Anisotropic Rabi model: which of two sectors lies lower

A doublet (σz = ±1, σ₊ = σ₋† = |↑⟩⟨↓|) couples to an untruncated oscillator a. In units of a's quantum,
H = a†a + σz + 0.4(aσ₊ + a†σ₋) + 0.8(a†σ₊ + aσ₋).
E₁ is the lowest energy among the states that H connects to |0,↓⟩ (no quanta), and E₂ the same for |0,↑⟩. Enclose E₂ − E₁.

Bounds, which may include a small safety margin, are rounded outwards (lower ones down, upper ones up), and pivots are rounded down. Gaps come from the printed numbers.

First sector. aσ₊ annihilates |0,↓⟩, and a†σ₊ and a†σ₋ alternately generate |0,↓⟩, |1,↑⟩, |2,↓⟩, |3,↑⟩, |4,↓⟩, …. In this chain d(n) = ⟨n|H|n⟩ and β(n) = ⟨n−1|H|n⟩², counting sites from 0.
|2j,↓⟩: d(2j) = 2j − 1, β(2j) = 0.16(2j).
|2j+1,↑⟩: d(2j+1) = (2j+1) + 1 = 2j + 2, β(2j+1) = 0.64(2j+1).
Thus d = −1, 2, 1, 4, 3, 6, 5, 8, … and β = 0, 0.64, 0.32, 1.92, 0.64, 3.2, 0.96, 4.48, ….

Second sector. aσ₋ annihilates |0,↑⟩, and a†σ₋ and a†σ₊ alternately generate |0,↑⟩, |1,↓⟩, |2,↑⟩, |3,↓⟩, |4,↑⟩, ….
|2j,↑⟩: d(2j) = 2j + 1, β(2j) = 0.64(2j).
|2j+1,↓⟩: d(2j+1) = (2j+1) − 1 = 2j, β(2j+1) = 0.16(2j+1).
Thus d = 1, 0, 3, 2, 5, 4, 7, 6, … and β = 0, 0.16, 1.28, 0.48, 2.56, 0.8, 3.84, 1.12, ….

In the first sector, ψ = (50, −13, 4, −1) has Σψ² = 2686 and Σdψ² = −2500 + 338 + 16 + 4 = −2142, and the links subtract 2(650√0.64 + 52√0.32 + 4√1.92) ≥ 1109.9, so ⟨H⟩ ≤ (−2142 − 1109.9)/2686 ≤ −1.21. For any weight q > 0, a link can lower the energy by at most qψ(n)² + (β/q)ψ(n−1)², by a completed square. So H ≥ diag R, with R(n) = d(n) − q(n) − β(n+1)/q(n+1) and q(0) = 0. In the second sector, q(2j) = 0.8(2j) and q(2j+1) = 0.5(2j+1) give
R(2j) = 2j + 1 − 0.8(2j) − 0.32 = 0.4j + 0.68,
R(2j+1) = 2j − 0.5(2j+1) − 0.8 = j − 1.3.
Beyond site 3, R(n) ≥ R(5) = 0.7 ≥ x = −0.505, so there the pivots of H − x, eliminated inwards by p(n) = d(n) − x − β(n+1)/p(n+1), are at least q(n). From q(4) = 3.2, rounding down:
p(3): 2.505 − 2.56/3.2 → 1.705
p(2): 3.505 − 0.48/1.705 → 3.223
p(1): 0.505 − 1.28/3.223 → 0.107
p(0): 1.505 − 0.16/0.107 → 0.009
All are positive, so E₂ ≥ −0.505 > −1.21 ≥ E₁.

Conversely, for E₂, ψ = (5, −20, 7, −2) has Σψ² = 478 and Σdψ² = 25 + 147 + 8 = 180, and the links subtract 2(100√0.16 + 140√1.28 + 14√0.48) ≥ 416.18, so ⟨H⟩ ≤ (180 − 416.18)/478 ≤ −0.494. For E₁, q(2j) = 0.64(2j) and q(2j+1) = 0.8(2j+1) give
R(2j) = 2j − 1 − 0.64(2j) − 0.8 = 0.72j − 1.8,
R(2j+1) = 2j + 2 − 0.8(2j+1) − 0.25 = 0.4j + 0.95.
Beyond site 3, R(n) ≥ R(4) = −0.36 ≥ x = −1.212, and from q(4) = 2.56:
p(3): 5.212 − 0.64/2.56 → 4.962
p(2): 2.212 − 1.92/4.962 → 1.825
p(1): 3.212 − 0.32/1.825 → 3.036
p(0): 0.212 − 0.64/3.036 → 0.001
Hence 0.705 ≤ E₂ − E₁ ≤ −0.494 + 1.212 = 0.718.

With more digits, and the two gaps' sum relative to the splitting of about 0.712:
last site kept | E₁ | E₂ | both gaps/splitting | decided | time
1 | [−1.216, −1.199] | [−0.89, −0.14] | 1.1 | yes | 7 ms
2 | [−1.2142, −1.2088] | [−0.508, −0.476] | 0.053 | yes | 6 ms
3 | [−1.21085, −1.21073] | [−0.5037, −0.4946] | 0.013 | yes | 6 ms
4 | [−1.210817, −1.210799] | [−0.49936, −0.49901] | 5.2e-4 | yes | 6 ms
5 | [−1.21080837, −1.21080803] | [−0.499240, −0.499198] | 5.9e-5 | yes | 9 ms
So 0.711568 ≤ E₂ − E₁ ≤ 0.711611 from the last row, against 1 without the coupling. The last row's upper states have ⟨a†a⟩ ≈ 0.0783 and ⟨σz⟩ ≈ −0.870, against ⟨a†a⟩ ≈ 1.07 and ⟨σz⟩ ≈ −0.681 (uncertified).

With the couplings scaled by λ:
λ | E₂ − E₁
0.25 | [0.977, 0.978]
0.5 | [0.914, 0.915]
0.75 | [0.822, 0.823]
1 | [0.711, 0.712]
1.25 | [0.590, 0.591]
1.5 | [0.464, 0.465]
2 | [0.223, 0.224]